Relaxation rate of a kinetically constrained spin chain

In equilibrium the sites of an infinite chain independently hold 0 or 1, with probabilities 2/5 and 3/5. Site i is redrawn at rate 1 in the surroundings 0·11, 1·11 and at rate 2 in the surroundings 0·01, 1·00, 1·01 (the dot is site i), and is frozen otherwise. Bound the generator's gap Δ.

All bounds are rounded outwards (lower ones down, upper ones up). The percentage width comes from the printed bounds.

Minus the generator is H = Σhᵢ, where hᵢ = g(1 − average over site i), and the rate g depends on the context, which is written with a dot for that site. A site with 11 on its right is always mobile, so that string can spread to free any site, and only constants are invariant.

On 2 free sites (in parentheses) between fixed ones, the nonzero blocks of H are
0(00,01)01 (and 4 more with this spectrum): [[6,−6], [−4,4]]/5, eigenvalues 0, 2
0(00,01,10,11)11 (and 1 more with this spectrum): [[9,−3,−6,0], [−2,5,0,−3], [−4,0,7,−3], [0,−2,−2,4]]/5, characteristic polynomial x(x − 1)(5x² − 20x + 17), eigenvalues 0, 1, (10 − √15)/5, (10 + √15)/5
0(01,11)10 (and 1 more with this spectrum): [[3,−3], [−2,2]]/5, eigenvalues 0, 1
1(00,10,11)00: [[6,−6,0], [−4,10,−6], [0,−4,4]]/5, characteristic polynomial x(25x² − 100x + 76), eigenvalues 0, (10 − 2√6)/5, (10 + 2√6)/5
1(00,01,10,11)01: [[12,−6,−6,0], [−4,4,0,0], [−4,0,10,−6], [0,0,−4,4]]/5, characteristic polynomial x(x − 2)(5x² − 20x + 8), eigenvalues 0, (10 − 2√15)/5, 2, (10 + 2√15)/5

On 3 free sites, the slowest blocks of H are
0(000,001,010,011,100,101,110,111)01: [[6,−6,0,0,0,0,0,0], [−4,10,0,0,0,−6,0,0], [0,0,6,−6,0,0,0,0], [0,0,−4,7,0,0,0,−3], [0,0,0,0,12,−6,−6,0], [0,−4,0,0,−4,8,0,0], [0,0,0,0,−4,0,10,−6], [0,0,0,−2,0,0,−4,6]]/5, characteristic polynomial x(x − 2)(625x⁶ − 6875x⁵ + 28250x⁴ − 53500x³ + 46632x² − 16704x + 1728), eigenvalues 0, 0.169, 0.549, 1.08, 2, …
1(000,001,010,011,100,101,110,111)01: [[12,−6,0,0,−6,0,0,0], [−4,10,0,0,0,−6,0,0], [0,0,6,−6,0,0,0,0], [0,0,−4,7,0,0,0,−3], [−4,0,0,0,16,−6,−6,0], [0,−4,0,0,−4,8,0,0], [0,0,0,0,−4,0,10,−6], [0,0,0,−2,0,0,−4,6]]/5, characteristic polynomial x(x − 2)²(625x⁵ − 6875x⁴ + 26150x³ − 40240x² + 21408x − 2880), eigenvalues 0, 0.201, 0.663, 2 (×2), 2.43, …

Upper bounds. A test function Σₓe^(ikx)uₓ gives Δ ≤ f/S, its Dirichlet form over its variance, per site. Below, [w] is 1 where the string w occurs and 0 elsewhere. For u = [01] at k = π, f sums probability × rate × |change|² over one direction of each move that contributes: 0(1→0)01 36/625 × 4/5 × 1; 0(1→0)11 54/625 × 2/5 × 4; 1(1→0)11 81/625 × 2/5 × 1. S is the Fourier sum of the covariances at all distances, and both come from unrounded values. The best few distinct bounds from each length of string, with k the best multiple of π/2 or π/3 for each u:
u | mean | covariance at distance 0, 1, … | k | S | f | Δ ≤
[0] | 2/5 | 6/25 | 0 | 6/25 | 774/3125 | 129/125
[01] | 6/25 | 114/625, −36/625 | π | 186/625 | 738/3125 | 123/155
[11] | 9/25 | 144/625, 54/625 | 0 | 252/625 | 1116/3125 | 31/35
[010] | 12/125 | 0.0868, −144/15625, 216/15625 | π | 2076/15625 | 1764/15625 | 147/173
[111] | 27/125 | 0.169, 0.0829, 486/15625 | 0 | 1242/3125 | 1458/3125 | 27/23
[0000] | 16/625 | 0.0249, 0.00958, 0.00344, 0.000983 | 0 | 20688/390625 | 1008/15625 | 525/431
[00000] | 32/3125 | 0.0101, 0.00399, 0.00153, 0.000551, … | 0 | 0.0226 | 0.0258 | 1.15
[000000] | 64/15625 | 0.00408, 0.00162, 0.000639, 0.000245, … | 0 | 0.00932 | 0.0103 | 1.11
Optimizing u on 2, 3, 7, 9 sites (2, 4, 64, 256 parameters, 0.3 s) gives Δ ≤ 0.775, 0.552, 0.438, 0.434 at k = π.

Lower bounds. Let εₘ be the least nonzero level of m consecutive terms with the worst fixed boundary. Terms more than 2 apart commute, so their products are ≥ 0, and ‖h‖ ≤ 2. Squaring the block and adding its translates, as Knabe did, then gives Δ ≥ (mεₘ − 2² × 2)/(m − 2), which no length below makes positive. More flexibly, a semidefinite program makes Σᵢⱼhᵢhⱼ/(m − |i − j|) − γΣhᵢ/m + Y⊗1 − 1⊗Y ≥ 0 on the block, where Y acts on the excited states of m − 1 terms, within each class of strings that they connect. Over all translates Y cancels and only distant products are missing, so H² ≥ γH and Δ ≥ γ.
m | largest matrix | εₘ ≥ | that boundary | unknowns in Y | γ | seconds
3 | 8 | 0.1691 | 0…01 | 28 | fails (≈ −0.89) | 0.04
4 | 16 | 0.1278 | 0…01 | 159 | fails (≈ −0.30) | 0.05
5 | 32 | 0.1278 | 0…10 | 721 | 0.109 | 0.3
6 | 64 | 0.1278 | 0…00 | 3049 | 0.111 | 7
7 | 128 | 0.1761 | 1…00 | – | not run | 0.06
8 | 256 | 0.1634 | 1…00 | – | not run | 0.2

What mattered at m = 5. Each version of that inequality is limited by a worst block state (uncertified), whose products at distance 0, 1, … add up to about the best γ, in units of its energy. With Y = 0 it has 6, 25, 26, 43, ≈0% of its energy on successive terms, whereas Y forces equal shares.
version | % of its energy in the leading contexts | products by distance | γ
Y = 0 | 0·01: 59, 1·00: 26, 0·11: 8, 1·01: 6, the rest: 1 | 1.909, −1.064, −1.488, 0.070, ≈0 | none
no products beyond distance 2 | 0·01: 63, 1·00: 16, 1·11: 10, 0·11: 6, the rest: 5 | 1.838, −0.428, −1.754 | none
full | 1·00: 92, 1·11: 6, 0·11: 2, the rest: <1 | 1.924, −1.670, −0.234, 0.079, 0.011 | 0.109

So 0.111 ≤ Δ ≤ 0.434, a width of 74% of the upper bound.